The saturation field of a spin-½ Heisenberg strip with four sites and four triangles per cell

Each cell n ∈ ℤ has spins aₙ, bₙ, cₙ and dₙ of length ½ (ħ = 1), and

H = H₀ − h Sᶻ_total, with H₀ = Σₙ [aₙ·bₙ + bₙ·dₙ + 0.5 (aₙ·cₙ + cₙ·dₙ + bₙ·aₙ₊₁ + dₙ·bₙ₊₁) + aₙ·dₙ + 2 dₙ·aₙ₊₁].

Bracket h_sat, the least h at which the polarized state is a ground state.

Upper bounds are rounded up.

The polarized state has ⟨H₀⟩ = 3 × 1/4 + 4 × 0.5 × 1/4 + 2 × 1/4 = 1.75 per cell. A magnon (one spin lowered by a step) of momentum k costs an eigenvalue of h + T, where the Hermitian matrix T has

T_aa = −2.5, T_bb = −1.5, T_cc = −0.5, T_dd = −2.5, T_ab = 0.5 + 0.25 e^(−ik), T_ac = 0.25, T_ad = 0.5 + e^(−ik), T_bc = 0, T_bd = 0.5 + 0.25 e^(−ik), T_cd = 0.25.

With u = cos k, det(h + T) = h⁴ − 7h³ − 1.5uh² + 15h² + 0.125u²h + 4.5uh − 10.625h − (5/64)u² − 2u + 133/64. This is h(h − 4)(h² − 3h + 1.5) at k = 0 and (h − 2)(h³ − 5h² + 6.5h − 2) at k = π. Over all k, the largest root in h occurs at k = 0. Below it a magnon lowers the energy, so h_sat ≥ h₁ = 4, where det(h + T) = (27/64)(u − 1)(u − 485/27).

For each spin let ν = ½ − Sᶻ and β = S⁺. Then, summing the quadratic form over sites, H = const + β†(h + T)β + V, with

V = Σₙ [ν(aₙ)ν(bₙ) + ν(bₙ)ν(dₙ) + 0.5 [ν(aₙ)ν(cₙ) + ν(cₙ)ν(dₙ) + ν(bₙ)ν(aₙ₊₁) + ν(dₙ)ν(bₙ₊₁)] + ν(aₙ)ν(dₙ) + 2 ν(dₙ)ν(aₙ₊₁)].

Every part is nonnegative at h₁, so h_sat = h₁ exactly.

For comparison, H is the sum of the translates of

K = (1/2) (a₁·b₁ + a₂·b₂ + a₁·c₁ + c₁·d₁ + b₁·a₂ + d₁·b₂) + b₁·d₁ + a₁·d₁ + 2 d₁·a₂ − h[(1/2) (aᶻ₁ + aᶻ₂ + bᶻ₁ + bᶻ₂) + cᶻ₁ + dᶻ₁],

whose polarized state lies below all its states with 1, 2, 3 and 4 magnons beyond h ≈ 4.2884, 3.176, 2.196 and 1.608 respectively (no larger number needs more than the highest of these), so h_sat ≤ 4.289. Adding to K the best terms that cancel between translates gives 4.00001.

With coupling g on dₙ·aₙ₊₁, the cluster c₁…b₃ confirms each h₁ as h_sat to 0.00001:

g | h₁ | reached at
−2 | (3 + √3)/2 ≈ 2.3660 | k = 0
0.5 | 2.5050 | k ≈ 0.156π
1 | 3 | k = 0
3 | 5 | k = 0
4 | 6 | k = 0
6 | 8 | k = 0